Intensity-dependent Rabi model: which of two sectors lies lower

A doublet (σz = ±1, σ₊ = σ₋† = |↑⟩⟨↓|) couples to an untruncated oscillator a. In units of a's quantum,
H = a†a + 2.5σz + 0.25(a√(a†a) + √(a†a)a†)(σ₊ + σ₋).
E₁ is the lowest energy among the states that H connects to |0,↓⟩ (no quanta), and E₂ the same for |0,↑⟩. Enclose E₂ − E₁.

Bounds are rounded outwards (lower ones down, upper ones up), and pivots are rounded down. Gaps come from the printed numbers.

First sector. a√(a†a)σ₊ annihilates |0,↓⟩, and √(a†a)a†σ₊ and √(a†a)a†σ₋ alternately generate |0,↓⟩, |1,↑⟩, |2,↓⟩, |3,↑⟩, |4,↓⟩, …. In this chain d(n) = ⟨n|H|n⟩ and β(n) = ⟨n−1|H|n⟩², counting sites from 0.
|2j,↓⟩: d(2j) = 2j − 2.5, β(2j) = 0.0625(2j)².
|2j+1,↑⟩: d(2j+1) = (2j+1) + 2.5 = 2j + 3.5, β(2j+1) = 0.0625(2j+1)².
Thus d = −2.5, 3.5, −0.5, 5.5, 1.5, 7.5, 3.5, 9.5, … and β = 0, 0.0625, 0.25, 0.5625, 1, 1.5625, 2.25, 3.0625, ….

Second sector. a√(a†a)σ₋ annihilates |0,↑⟩, and √(a†a)a†σ₋ and √(a†a)a†σ₊ alternately generate |0,↑⟩, |1,↓⟩, |2,↑⟩, |3,↓⟩, |4,↑⟩, ….
|2j,↑⟩: d(2j) = 2j + 2.5, β(2j) = 0.0625(2j)².
|2j+1,↓⟩: d(2j+1) = (2j+1) − 2.5 = 2j − 1.5, β(2j+1) = 0.0625(2j+1)².
Thus d = 2.5, −1.5, 4.5, 0.5, 6.5, 2.5, 8.5, 4.5, … and β = 0, 0.0625, 0.25, 0.5625, 1, 1.5625, 2.25, 3.0625, ….

In the first sector, ψ = (20, −1) has Σψ² = 401 and Σdψ² = −1000 + 3.5 = −996.5, and the links subtract 2(20√0.0625) ≥ 10, so ⟨H⟩ ≤ (−996.5 − 10)/401 ≤ −2.509. For any weight q > 0, a link can lower the energy by at most qψ(n)² + (β/q)ψ(n−1)², by a completed square. So H ≥ diag R, with R(n) = d(n) − q(n) − β(n+1)/q(n+1) and q(0) = 0. In the second sector, q(2j) = 0.5(2j) and q(2j+1) = 0.5(2j+1) give
R(2j) = 2j + 2.5 − 0.5(2j) − 0.125(2j+1) = 0.75j + 2.375,
R(2j+1) = 2j − 1.5 − 0.5(2j+1) − 0.125(2j+2) = 0.75j − 2.25.
Beyond site 3, R(n) ≥ R(5) = −0.75 ≥ x = −1.56, so there the pivots of H − x, eliminated inwards by p(n) = d(n) − x − β(n+1)/p(n+1), are at least q(n). From q(4) = 2, rounding down:
p(3): 2.06 − 1/2 → 1.56
p(2): 6.06 − 0.5625/1.56 → 5.699
p(1): 0.06 − 0.25/5.699 → 0.016
p(0): 4.06 − 0.0625/0.016 → 0.153
All are positive, so E₂ ≥ −1.56 > −2.509 ≥ E₁.

Conversely, for E₂, ψ = (3, −50, 4, −2) has Σψ² = 2529 and Σdψ² = 22.5 − 3750 + 72 + 2 = −3653.5, and the links subtract 2(150√0.0625 + 200√0.25 + 8√0.5625) ≥ 287, so ⟨H⟩ ≤ (−3653.5 − 287)/2529 ≤ −1.558. For E₁, q(2j) = 0.625(2j) and q(2j+1) = 0.625(2j+1) give
R(2j) = 2j − 2.5 − 0.625(2j) − 0.1(2j+1) = 0.55j − 2.6,
R(2j+1) = 2j + 3.5 − 0.625(2j+1) − 0.1(2j+2) = 0.55j + 2.675.
Beyond site 3, R(n) ≥ R(4) = −1.5 ≥ x = −2.512, and from q(4) = 2.5:
p(3): 8.012 − 1/2.5 → 7.612
p(2): 2.012 − 0.5625/7.612 → 1.938
p(1): 6.012 − 0.25/1.938 → 5.883
p(0): 0.012 − 0.0625/5.883 → 0.001
Hence 0.949 ≤ E₂ − E₁ ≤ −1.558 + 2.512 = 0.954.

With more digits, and the two gaps' sum relative to the splitting of about 0.952:
last site kept | E₁ | E₂ | both gaps/splitting | decided | time
1 | [−2.51076, −2.51039] | [−1.77, −1.51] | 0.27 | yes | 6 ms
2 | [−2.510658, −2.510617] | [−1.5594, −1.5566] | 0.0030 | yes | 6 ms
3 | [−2.51062647, −2.51062602] | [−1.55927, −1.55861] | 6.9e-4 | yes | 8 ms
4 | [−2.510626333, −2.510626292] | [−1.558754, −1.558741] | 1.4e-5 | yes | 6 ms
So 0.951872 ≤ E₂ − E₁ ≤ 0.951886 from the last row, against 1 without the coupling. The last row's upper states have ⟨a†a⟩ ≈ 0.00205 and ⟨σz⟩ ≈ −0.996, against ⟨a†a⟩ ≈ 1.01 and ⟨σz⟩ ≈ −0.978 (uncertified).

With the couplings scaled by λ:
λ | E₂ − E₁
0.25 | [0.997, 0.998]
0.5 | [0.988, 0.989]
0.75 | [0.973, 0.974]
1 | [0.951, 0.952]
1.25 | [0.923, 0.924]
1.5 | [0.887, 0.888]